Error bounds on the spin population of C6 in the tetracyanoquinodimethane radical anion

The tetracyanoquinodimethane radical anion, C₁₂H₄N₄⁻, has the SMILES N#CC(C#N)=C1C=CC(=C(C#N)C#N)C=C1 when neutral, whose order numbers its heavy atoms. It is held planar, with these (y, z) in Å and their images under y → −y and z → −z: N1 (−2.21, 4.21), C2 (−1.21, 3.61), C3 (0, 2.87), C6 (0, 1.44), C7 (1.21, 0.69). Hydrogens lie on the outer bisectors, with C–H = 1.09 Å. Ĥ is the Coulomb Hamiltonian of 17 π electrons (88 more are frozen) in 11 orbitals: π₁² π₂² π₃² π₄² π₅² π₆² π₇² π₈² π₉¹ of Hartree–Fock (ROHF) in 6-31G, and the lowest 2 of the 7 virtual π combinations closest to the STO-3G space. Its rounded integrals define a finite-basis problem, not the continuum one. Energies are in mEh, with totals counted from E(ROHF) = −674.265 Eh. The spin-averaged Fock levels are π₁ −471 (11% each on C10 and C3), π₂ −452 (13% each on C10 and C3), π₃ −399, π₄ −376, π₅ −376, π₆ −297 (18% each on C6 and C9), π₇ −270, π₈ −193 (24% each on C10 and C3), π₉ −31 (18% each on C10 and C3), π₁₀ 305 (27% each on C6 and C9) and π₁₁ 321. Percentages are uncertified weights of orbitals on atoms and, below, of vectors in excitations i → a of the ROHF determinant (only the largest are listed).

ψ is the lowest of 1361 ²B₂g states (in D₂h), and A is the spin population of C6, n↑ − n↓ on that atom for the largest S_z, averaged over its D₂h images. Operators are projected on these states. Atomic orbitals are the valence STO-3G functions, projected on all valence π orbitals, inactive ones included, and Löwdin-orthogonalized. Enclose ⟨A⟩ in ψ from the means E, a and standard deviations σ, Δ of Ĥ, A in trial states φ: configuration interaction truncated by excitation rank. A sharp floor under the second level may be used. Bounds are rounded outwards. Widths are taken from the printed bounds; other table entries, intermediate steps and diagnostics use unrounded values.

As an exception, ratios quoted in the text come from the printed numbers. Bounds on sin θ and the margin after ± are rounded up, and the worst-case cos θ down.

The one-electron matrix of n↑ has the rounded eigenvalues 0 (×9), 0.33, 0.452. Filling the unrounded ones from either end with 9 up spins and 8 down spins gives A₋ = −0.79 ≤ A ≤ A₊ = 0.79. The determinant's Δ² = 0.238² is 34% π₆ → π₉, 32% π₁ → π₁₀ and 20% π₃ → π₁₀, and its σ² = 175² is 22% π₇² → π₁₁², 8.6% π₆ π₇ → π₁₀ π₁₁ and 7.5% π₇ π₉ → π₁₀ π₁₁. The second ²B₂g level (85% π₆ → π₉), rounded down, is β = 131. A verified Cholesky factorization of Ĥ − β plus a rank-one term proves that only ψ lies below it (this step needs the whole matrix, and is not timed below).

Write ψ = φ cos θ + χ sin θ, with χ ⊥ φ. Any admixture of levels above β adds to the spread of φ's energy, so (Temple, Eckart) tan θ ≤ σ/(β − E), which for CISD is 43.03/(131 + 36.9): at worst, sin θ = 0.249 and cos θ = 0.9685. If B ⪰ 0 has mean b in φ, Cauchy–Schwarz gives ⟨B⟩ ≥ ⟨ψ|B|φ⟩²/b ≥ (b cos θ − Δ sin θ)²/b for a positive bracket (Weinhold). Here a = 0.095 and Δ = 0.2406. For B = A + 0.79 the bracket is 0.885×0.9685 − 0.2406×0.249 = 0.797, so ⟨A⟩ ≥ −0.79 + 0.797²/0.885 ≈ −0.08. For B = 0.79 − A the bracket is 0.695×0.9685 − 0.2406×0.249 = 0.613, so ⟨A⟩ ≤ 0.79 − 0.613²/0.695 ≈ 0.25. Without Δ, the bound a ± (A₊ − A₋) sin θ = 0.095 ± 0.393 is 2.4 times as wide.

The same steps for each trial state, with the milliseconds taken to find it, give:
φ | dimension | ms | E | σ | a | Δ | sin θ ≤ | lower | upper
ROHF | 1 | <0.1 | 0.0 | 175 | 0.106 | 0.238 | 0.801 | −0.66 | 0.72
CIS | 11 | 0.2 | −4.7 | 165 | 0.099 | 0.236 | 0.772 | −0.63 | 0.70
CISD | 122 | 1 | −36.9 | 43.0 | 0.095 | 0.241 | 0.249 | −0.08 | 0.25
CISDT | 532 | 13 | −37.7 | 27.1 | 0.095 | 0.241 | 0.159 | −0.01 | 0.19
CISDTQ | 1109 | 130 | −38.2 | 3.46 | 0.094 | 0.241 | 0.0205 | 0.084 | 0.105

The ROHF value, 0.1064, is first excluded by CISDTQ, and that proves that correlation in this space lowers ⟨A⟩ by 0.001 to 0.023. ⟨A⟩ is positive, as CISDTQ is the first to prove. The width at CISDTQ is 174% of 0.0121, the distance from ROHF's 0.1064 to the uncertified true 0.0943.

Diagonalization (uncertified) gives E₀ = −38.20 and ⟨A⟩ = 0.0943, and locates the slack. For some of the trial states, the table compares the bound on sin θ that an exact E₀ would allow with the true value, and then shows what the error χ is made of and how much it changes ⟨A⟩:
φ | E − E₀ | Eckart's √((E − E₀)/(β − E₀)) | true sin θ | χ | unsigned cosine of χ and (A − a)φ | linear term, sin 2θ ⟨χ, Aφ⟩ | ⟨A⟩ − a
CISD | 1.3 | 0.089 | 0.033 | 64% triples | 0.036 | −0.00056 | −0.00060
CISDT | 0.47 | 0.053 | 0.018 | 94% quadruples | 0.030 | −0.00026 | −0.00026
CISDTQ | 0.0067 | 0.0064 | 0.0020 | 97% 5-fold excitations | 0.033 | 3.2×10⁻⁵ | 3.2×10⁻⁵

At CISDT, the bound on sin θ is 8.8 times the truth: it allows for an error only 169 above E₀, while the root-mean-square excitation is 1490. For CISDT, (A − a)φ is 95% singles and χ mainly quadruples, and taking the two as parallel overstates the linear term 33-fold.

With CISDTQ's sin θ ≤ 0.0205, the same quantity at some other places (* averaged over equivalent places) is bounded too:
place | range | ROHF | a | Δ | lower | upper
N1* | [−0.376, 0.517] | 0.0418 | 0.0485 | 0.0997 | 0.0442 | 0.0528
C2* | [−0.268, 0.379] | 0.0063 | 0.0075 | 0.0550 | 0.0051 | 0.0099
C3* | [−0.77, 0.77] | 0.175 | 0.191 | 0.205 | 0.181 | 0.200
C7* | [−0.5, 0.75] | 0.0612 | 0.0516 | 0.0902 | 0.0477 | 0.0557

This proves the order C2 < {N1, C7} < C6 < C3.